Ground-state bootstrap of a loop of three Josephson junctions

Superconducting islands 1 and 2 and the ground, 0, are joined by the junctions 1–0, 1–2 and 2–0 (two pairs at a time). A junction of the default area, 1, has capacitance C and Josephson energy 0.5, in units of e²/2C. A further capacitance 2C joins 1–0. H = 4nᵀc⁻¹n + V, where c is the capacitance matrix in units of C, nⱼ = −i ∂/∂φⱼ counts Cooper pairs, with no cut-off, and
  V = −0.5 cos φ₁ − 0.5 cos(φ₁ − φ₂) − 0.5 cos 2φ₂.
Bound the ground energy E₀ on both sides.

Bounds, including derived ones, are rounded outwards (lower ones down, upper ones up). Gaps and growth factors come from the printed numbers, and keep two significant digits.

Here c = [4, −1; −1, 2], so the charging energy is (8n₁² + 8n₁n₂ + 16n₂²)/7. The ground state is invariant under (φ₁, φ₂) → (−φ₁, −φ₂). For an angle θ, write i[H, θ] = 2κm with [θ, m] = i, and V′ = i[m, V]. The stationarity of m sin tθ is the recursion 2κt⟨m cos tθ m⟩ = ⟨V′ sin tθ⟩ − ½κt³⟨cos tθ⟩. For instance, at t = 1:
  θ = φ₁: κ = 8/7, m = n₁ + 0.5n₂, V′ = 0.5 sin φ₁ + 0.25 sin(φ₁ − φ₂) + 0.5 sin 2φ₂
    ⟨m cos θ m⟩ = (14 − 32⟨cos φ₁⟩ + 7⟨cos φ₂⟩ − 14⟨cos 2φ₁⟩ − 7⟨cos(2φ₁ − φ₂)⟩ − 14⟨cos(φ₁ + 2φ₂)⟩ + 14⟨cos(φ₁ − 2φ₂)⟩)/128
  θ = φ₁ − φ₂: κ = 16/7, m = 0.25n₁ − 0.75n₂, V′ = 0.125 sin φ₁ + 0.5 sin(φ₁ − φ₂) − 0.75 sin 2φ₂
    ⟨m cos θ m⟩ = (28 + 7⟨cos φ₂⟩ + 42⟨cos(φ₁ + φ₂)⟩ − 128⟨cos(φ₁ − φ₂)⟩ − 7⟨cos(2φ₁ − φ₂)⟩ − 28⟨cos(2φ₁ − 2φ₂)⟩ − 42⟨cos(φ₁ − 3φ₂)⟩)/512
  θ = 2φ₂: κ = 64/7, m = 0.125n₁ + 0.5n₂, V′ = 0.0625 sin φ₁ − 0.1875 sin(φ₁ − φ₂) + 0.5 sin 2φ₂
    ⟨m cos θ m⟩ = (56 + 21⟨cos(φ₁ + φ₂)⟩ − 1024⟨cos 2φ₂⟩ − 7⟨cos(φ₁ + 2φ₂)⟩ + 7⟨cos(φ₁ − 2φ₂)⟩ − 21⟨cos(φ₁ − 3φ₂)⟩ − 56⟨cos 4φ₂⟩)/4096

For a real periodic F, H is the local energy ε = (H exp F)/exp F plus a positive form in the operators ∂ⱼ − ∂ⱼF. Take
  F = 0.34 cos φ₁ + 0.17 cos(φ₁ − φ₂) + 0.06 cos 2φ₂
  ∂₁F = −0.34 sin φ₁ − 0.17 sin(φ₁ − φ₂)
  ∂₂F = 0.17 sin(φ₁ − φ₂) − 0.12 sin 2φ₂
  ε = (−1011 − 975 cos φ₁ − 289 cos φ₂ + 578 cos 2φ₁ − 306 cos(φ₁ + φ₂) − 975 cos(φ₁ − φ₂) + 425 cos 2φ₂ + 289 cos(2φ₁ − φ₂) + 204 cos(φ₁ + 2φ₂) − 204 cos(φ₁ − 2φ₂) + 289 cos(2φ₁ − 2φ₂) + 306 cos(φ₁ − 3φ₂) + 144 cos 4φ₂)/8750
A sum of squares proves ε ≥ −0.36, so E₀ ≥ −0.36.

At level L, an operator O combines products of up to L of V's exponentials, and of up to L − 1 with one nⱼ. Every state has ⟨O†O⟩ ≥ 0, and the ground state is stationary and has ⟨O†[H, O]⟩ ≥ 0 too. The least and greatest ⟨H⟩ that they allow bound E₀, by exactly checked semidefinite duals. The gap is from the lower bound to the best trial energy, relative to the energy gained from V, −E₀ ≈ 0.171.

L | operators | lower, from ⟨O†O⟩ alone | lower | upper | gap | seconds
1 | 9 | −0.353 | −0.216 | none | 0.26 | 0.04
2 | 39 | −0.1735 | −0.17098 | 0.851 | 7.7×10⁻⁴ | 0.5
3 | 103 | −0.170890 | −0.170847896 | 0.428 | 1.8×10⁻⁸ | 13

Trial states give E₀ ≤ −0.125 (a product state) and E₀ ≤ −0.170847893 (all |nⱼ| ≤ 15). The bootstrap's upper bound can't pass about 0.21, the ground energy with n shifted by (0, 0.5), whose commutators are the same. With constraints left out at level 2:

restriction | lower | distance from the best trial energy grows by
only multiples of one term's angle | −0.1733 | ×19
⟨O†[H, O]⟩ ≥ 0 only at level 1, stationarity kept | −0.1729 | ×16
no product of two exponentials | −0.1793 | ×64
no new operator uses φ₁ | −0.184 | ×100
no new operator uses 2φ₂ | −0.1732 | ×18

The constraints bound other means too. The last two columns are uncertified.

mean of | certified at level 2, with ⟨H⟩ ≤ the trial energy | an optimum of ⟨O†O⟩ ≥ 0 at level 1 | product state
cos φ₁ | [0.382, 0.394] | 0.53 | 0.41
cos(φ₁ − φ₂) | [0.2158, 0.2213] | 0.42 | 0.042
cos 2φ₂ | [0.0571, 0.0589] | 0.22 | 0.058
n₁² | [0.0995, 0.1044] | 0.12 | 0.090
n₁n₂ | [−0.0232, −0.0220] | −0.035 | 0 within 10⁻⁴
n₂² | [0.0303, 0.0318] | 0.061 | 0.011

O = −sin φ₁ has zero mean, ⟨O[H, O]⟩ ≤ 0.609 and ⟨O²⟩ ≥ 0.467, so E₁ − E₀ ≤ 1.305 (diagonalization gives 1.223). Second-order perturbation theory gives −0.17773, which is provably too low.